Density-matrix conditions for a seven-site cluster with 14 bonds in the Hubbard model

The seven sites have one orbital each, and the 14 bonds are 1–2–…–7, 1–7, 2–5, 2–6, 2–7, 3–6, 3–7, 4–6 and 5–7. The Hamiltonian is H = −t Σ hᵢⱼ + U Σ nᵢ↑nᵢ↓, where hᵢⱼ = Σσ (c†ᵢσ cⱼσ + h.c.) hops along a bond. Here t = 1 and U = 3, so energies are in units of t.

We bound E₀, the lowest energy of this finite lattice model with six electrons and any spin, by minimizing ⟨H⟩ under conditions that every two-electron density matrix obeys. The dual solutions are verified in interval arithmetic.

Bounds are rounded outwards (lower ones down, upper ones up). Gaps, gains and their percentages come from the printed numbers, and those marked ≤ are rounded up.

The one-electron levels are −4.244, −1.050, 0, 0.569, 1, 1.304 and 2.421, so six free electrons close a shell below a gap of 0.569. The best determinant found, which breaks spin symmetry with |n↑ − n↓| up to 0.62, gives E₀ ≤ −6.785 and a Lanczos vector of spin 0 over 1225 determinants gives E₀ ≤ −7.278, a correlation energy of 0.493.

Averaged over spin rotations and the four permutations of the sites that preserve H, the one- and two-electron density matrices have 287 distinct entries, which fix ⟨H⟩ and are tied by ⟨Σnᵢ⟩ = 6 and ⟨c†c(Σnᵢ − 6)⟩ = 0. Condition D asks for ⟨A†A⟩ ≥ 0 for every combination A of products cc, which gives blocks of 28 singlet and 21 triplet pairs. Alone, it lets all 15 electron pairs take the ground state of two electrons with the one-body terms divided by 5. That energy is at least −1.4958 for a singlet and −1.0588 for a triplet, so E₀ ≥ 15×(−1.4958) = −22.4370. This puts 5.62 electrons in one orbital.

Q does the same for c†c†, and G for c†c less a constant, with 49 charge and 49 spin operators. T1 and T2 ask for ⟨A†A + AA†⟩ ≥ 0 with A made of ccc or of c†cc, in which three-electron terms cancel; T2 has 343 spin-½ and 147 spin-3/2 operators. Symmetry splits the blocks further.

conditions | largest block | seconds | E₀ ≥ | gap/correlation energy
DQ | 17 | 0.08 | −8.362 | 220%
DG | 27 | 0.1 | −7.751 | 96%
DQG | 27 | 0.1 | −7.665 | 78%
DQG + T1 | 50 | 0.3 | −7.489 | 43%
DQG + T2 terms within a bond | 44 | 0.2 | −7.664 | 78%
DQG + T2 terms on any two sites | 71 | 0.2 | −7.645 | 74%
DQG + T1 + T2 | 155 | 1.8 | −7.400 | 25%

The optima found violate the missing conditions by these lowest eigenvalues, for A with a unit vector of coefficients over distinct products of spin orbitals.

optimum | Q (singlet, triplet) | G (charge, spin) | T1 (spin ½, 3/2) | T2 (spin ½, 3/2)
D | −1.9, −1.9 | −1.0, −11 | −1.9, −1.9 | −11, −11
DQ | imposed | −0.13, −0.23 | −0.099, −0.061 | −0.30, −0.28
DG | −0.096, −0.0068 | imposed | −0.11, −0.032 | −0.15, −0.032
DQG | imposed | imposed | −0.034, −0.027 | −0.042, −0.029
DQG + T1 | imposed | imposed | imposed | −0.020, −0.017

A most violated T2 operator at the DQG optimum has 0.2%, 59.9% and 39.9% of its weight on one, two and three sites. Of the 0.265 that T1 and T2 gain together, T1 alone brings 66% and T2 within bonds 0.4%. Taking one block out of DQG lowers its unrounded bound by 0.236 for D's singlets, 0.234 for G's spin block, 0.083 for Q's singlets, 0.038 for G's charge block and 0.007 for D's triplets, and by under 0.001 for Q's triplets. Some of the uncertified optimal moments compare with the symmetry-averaged trial state's as follows.

moment | DQ | DQG | all five | trial state
⟨n₁⟩ | 0.925 | 0.948 | 0.989 | 1.043
⟨n₂⟩ | 0.763 | 0.786 | 0.752 | 0.709
⟨n₃⟩ | 0.943 | 0.907 | 0.896 | 0.869
⟨n₄⟩ | 0.921 | 0.942 | 0.978 | 1.069
⟨n₆⟩ | 0.741 | 0.726 | 0.736 | 0.734
⟨n₁↑n₁↓⟩ | 0.044 | 0.088 | 0.113 | 0.148
⟨n₂↑n₂↓⟩ | 0.021 | 0.053 | 0.064 | 0.069
⟨n₃↑n₃↓⟩ | 0.053 | 0.067 | 0.075 | 0.069
⟨n₄↑n₄↓⟩ | 0.053 | 0.091 | 0.116 | 0.158
⟨n₆↑n₆↓⟩ | 0.023 | 0.046 | 0.065 | 0.078
⟨h₁₂⟩ | 0.911 | 0.873 | 0.842 | 0.837
⟨h₂₃⟩ | 0.401 | 0.421 | 0.426 | 0.376
⟨h₂₆⟩ | 0.427 | 0.432 | 0.421 | 0.457
⟨h₂₇⟩ | 1.033 | 0.948 | 1.089 | 1.303
⟨h₃₄⟩ | 0.657 | 0.657 | 0.655 | 0.713
⟨S₁·S₂⟩ | −0.294 | −0.188 | −0.134 | −0.104
⟨S₂·S₃⟩ | −0.069 | −0.069 | −0.054 | −0.008
⟨S₂·S₆⟩ | −0.045 | −0.032 | −0.017 | −0.012
⟨S₂·S₇⟩ | −0.335 | −0.169 | −0.205 | −0.258
natural occupation 2 | 1.877 | 1.835 | 1.831 | 1.882
natural occupation 3 | 1.221 | 1.118 | 1.080 | 1.000
natural occupation 4 | 0.526 | 0.597 | 0.723 | 0.984
natural occupation 5 | 0.247 | 0.312 | 0.208 | 0.075

As the electron number N varies, the first three rungs give these lower bounds.

N | best determinant | trial spin | E₀ ≤ | DQ | DG | DQG | last gap/correlation energy
2 | −7.99877 | 0 | −8.09777 | −8.09778 | −8.09778 | −8.09778 | ≤0.02%
3 | −8.765 | 1/2 | −8.915 | −9.109 | −8.947 | −8.942 | 18%
4 | −8.751 | 0 | −9.215 | −9.620 | −9.273 | −9.264 | 11%
5 | −8.317 | 1/2 | −8.798 | −9.509 | −8.945 | −8.934 | 28%
6 | −6.785 | 0 | −7.278 | −8.362 | −7.751 | −7.665 | 78%
7 | −4.986 | 1/2 | −5.449 | −6.653 | −6.115 | −5.936 | 105%
8 | −2.944 | 0 | −3.428 | −4.326 | −4.024 | −3.754 | 67%